Anticommuting sets for the transverse-field Ising model on a square with a triangular roof

Each site has a spin ½ with Pauli matrices X, Y, Z, and a string is a product of these. Enclose the lowest eigenvalue E₀ of
  (a) H = −Z₁Z₂ − Z₁Z₄ − Z₁Z₅ − Z₂Z₃ − Z₂Z₅ − Z₃Z₄ − X₁ − X₂ − X₃ − X₄ − X₅
  (b) H = −Z₁Z₂ − 3Z₁Z₄ + 2Z₁Z₅ − 3Z₂Z₃ + 2Z₂Z₅ − Z₃Z₄ − 3X₁ − 3X₂ − 3X₃ − 3X₄ − 3X₅

Bounds are rounded outwards (lower ones down, upper ones up). Percentages come from the rounded numbers as printed.

(a) Giving each term its own lowest eigenvalue, E₀ ≥ −11. These terms anticommute:
  Z₁Z₂ with X₁, X₂
  Z₁Z₄ with X₁, X₄
  Z₁Z₅ with X₁, X₅
  Z₂Z₃ with X₂, X₃
  Z₂Z₅ with X₂, X₅
  Z₃Z₄ with X₃, X₄
A sum Σ aP of mutually anticommuting strings squares to Σ a², so it is at least −√(Σ a²). Splitting the terms into such groups,
  −X₁ − Z₁Z₂ ≥ −√(1 + 1) = −√2
  −X₂ − Z₂Z₃ ≥ −√(1 + 1) = −√2
  −X₃ − Z₃Z₄ ≥ −√(1 + 1) = −√2
  −X₄ − Z₁Z₄ ≥ −√(1 + 1) = −√2
  −X₅ − Z₁Z₅ ≥ −√(1 + 1) = −√2
  −Z₂Z₅ ≥ −1
and E₀ ≥ −1 − 5√2 ≥ −8.0711.

Putting a = ⟨P⟩ gives Σ⟨P⟩² ≤ 1 on any such set. These inequalities can be added with weights, even where the sets overlap. The weighted sets
  5 × {Z₁Z₂, X₁}
  3 × {Z₂Z₃, X₂}
  2 × {Z₂Z₃, X₃}
  5 × {Z₁Z₄, X₄}
  4 × {Z₃Z₄, X₃}
  1 × {Z₃Z₄, X₄}
  1 × {Z₁Z₅, X₁}
  4 × {Z₁Z₅, X₅}
  3 × {Z₂Z₅, X₂}
  2 × {Z₂Z₅, X₅}
add up to 5⟨Z₁Z₂⟩² + 5⟨Z₁Z₄⟩² + 5⟨Z₁Z₅⟩² + 5⟨Z₂Z₃⟩² + 5⟨Z₂Z₅⟩² + 5⟨Z₃Z₄⟩² + 6⟨X₁⟩² + 6⟨X₂⟩² + 6⟨X₃⟩² + 6⟨X₄⟩² + 6⟨X₅⟩² ≤ 30. By Cauchy–Schwarz, with each squared coupling divided by its coefficient in that sum,
  ⟨H⟩² ≤ 30·(1/5 + 1/5 + 1/5 + 1/5 + 1/5 + 1/5 + 1/6 + 1/6 + 1/6 + 1/6 + 1/6) = 61,
so E₀ ≥ −√61 ≥ −7.8103.

For an upper bound, take these blocks side by side (unnormalized, with Z = 1 on ↑):
  6|↑↑⟩ + |↑↓⟩ + |↓↑⟩ on sites 1 and 2, with ⟨X₁⟩ = ⟨X₂⟩ = 6/19, ⟨Z₁⟩ = ⟨Z₂⟩ = 18/19, ⟨Z₁Z₂⟩ = 17/19
  7|↑↑⟩ + 2|↑↓⟩ + 2|↓↑⟩ + |↓↓⟩ on sites 3 and 4, with ⟨X₃⟩ = ⟨X₄⟩ = 16/29, ⟨Z₃⟩ = ⟨Z₄⟩ = 24/29, ⟨Z₃Z₄⟩ = 21/29
  4|↑⟩ + |↓⟩ on site 5, with ⟨X₅⟩ = 8/17, ⟨Z₅⟩ = 15/17
A term's mean is the product of its parts' means in the blocks. This gives ⟨H⟩ = −17/19 − (18/19)·(24/29) − (18/19)·(15/17) − (18/19)·(24/29) − (18/19)·(15/17) − 21/29 − 6/19 − 6/19 − 16/29 − 16/29 − 8/17 ≤ −7.0643.

Hence −7.8103 ≤ E₀ ≤ −7.0643, a gap of 11% of the trial energy's depth below the spectrum's mean (at 0). Numerically (uncertified) E₀ ≈ −7.1923, so the lower bound has 83% of the slack. In the numerical ground state the sets have Σ⟨P⟩² ≈ 0.87, 0.77, 0.90, 0.90, 0.85, 0.85, 0.80, 0.91, 0.80, 0.91. Equality in the bound would need, among other things, ⟨X₁⟩ ≈ 0.64, ⟨X₂⟩ ≈ 0.64 and ⟨X₅⟩ ≈ 0.64, where that state has 0.45, 0.45 and 0.55.

(b) Term by term, E₀ ≥ −27. Grouping the terms,
  −3X₁ − Z₁Z₂ ≥ −√(9 + 1) = −√10
  −3X₂ + 2Z₂Z₅ ≥ −√(9 + 4) = −√13
  −3X₃ − 3Z₂Z₃ ≥ −√(9 + 9) = −3√2
  −3X₄ − 3Z₁Z₄ ≥ −√(9 + 9) = −3√2
  −3X₅ + 2Z₁Z₅ ≥ −√(9 + 4) = −√13
  −Z₃Z₄ ≥ −1
and E₀ ≥ −1 − 6√2 − √10 − 2√13 ≥ −19.8587.

The weighted sets
  2 × {Z₁Z₂, X₁}
  3 × {Z₂Z₃, X₂}
  2 × {Z₂Z₃, X₃}
  1 × {Z₁Z₄, X₁}
  4 × {Z₁Z₄, X₄}
  2 × {Z₃Z₄, X₃}
  1 × {Z₁Z₅, X₁}
  2 × {Z₁Z₅, X₅}
  1 × {Z₂Z₅, X₂}
  2 × {Z₂Z₅, X₅}
add up to 2⟨Z₁Z₂⟩² + 5⟨Z₁Z₄⟩² + 3⟨Z₁Z₅⟩² + 5⟨Z₂Z₃⟩² + 3⟨Z₂Z₅⟩² + 2⟨Z₃Z₄⟩² + 4⟨X₁⟩² + 4⟨X₂⟩² + 4⟨X₃⟩² + 4⟨X₄⟩² + 4⟨X₅⟩² ≤ 20. By Cauchy–Schwarz,
  ⟨H⟩² ≤ 20·(1/2 + 9/5 + 4/3 + 9/5 + 4/3 + 1/2 + 9/4 + 9/4 + 9/4 + 9/4 + 9/4) = 1111/3,
so E₀ ≥ −19.2441.

For an upper bound, take these blocks side by side:
  2|↑↑⟩ + 2|↑↓⟩ + 3|↓↑⟩ + 7|↓↓⟩ on sites 1 and 4, with ⟨X₁⟩ = ⟨Z₁Z₄⟩ = 20/33, ⟨Z₁⟩ = −25/33, ⟨X₄⟩ = 25/33, ⟨Z₄⟩ = −20/33
  2|↑↑⟩ + 2|↑↓⟩ + 3|↓↑⟩ + 7|↓↓⟩ on sites 2 and 3, with ⟨X₂⟩ = ⟨Z₂Z₃⟩ = 20/33, ⟨Z₂⟩ = −25/33, ⟨X₃⟩ = 25/33, ⟨Z₃⟩ = −20/33
  5|↑⟩ + 2|↓⟩ on site 5, with ⟨X₅⟩ = 20/29, ⟨Z₅⟩ = 21/29
This gives ⟨H⟩ = −(−25/33)·(−25/33) − 3·(20/33) + 2·(−25/33)·(21/29) − 3·(20/33) + 2·(−25/33)·(21/29) − (−20/33)·(−20/33) − 3·(20/33) − 3·(20/33) − 3·(25/33) − 3·(25/33) − 3·(20/29) ≤ −17.0227.

Hence −19.2441 ≤ E₀ ≤ −17.0227, a gap of 13% of the trial energy's depth below the spectrum's mean (at 0). Numerically E₀ ≈ −17.7463, so the lower bound has 67% of the slack. In the ground state the sets have Σ⟨P⟩² ≈ 0.77, 0.84, 0.95, 0.84, 0.95, 0.79, 0.78, 0.89, 0.78, 0.89. Equality in the bound would need, among other things, ⟨Z₁Z₅⟩ ≈ −0.69, ⟨Z₂Z₅⟩ ≈ −0.69 and ⟨Z₁Z₄⟩ ≈ 0.62, where that state has −0.49, −0.49 and 0.54.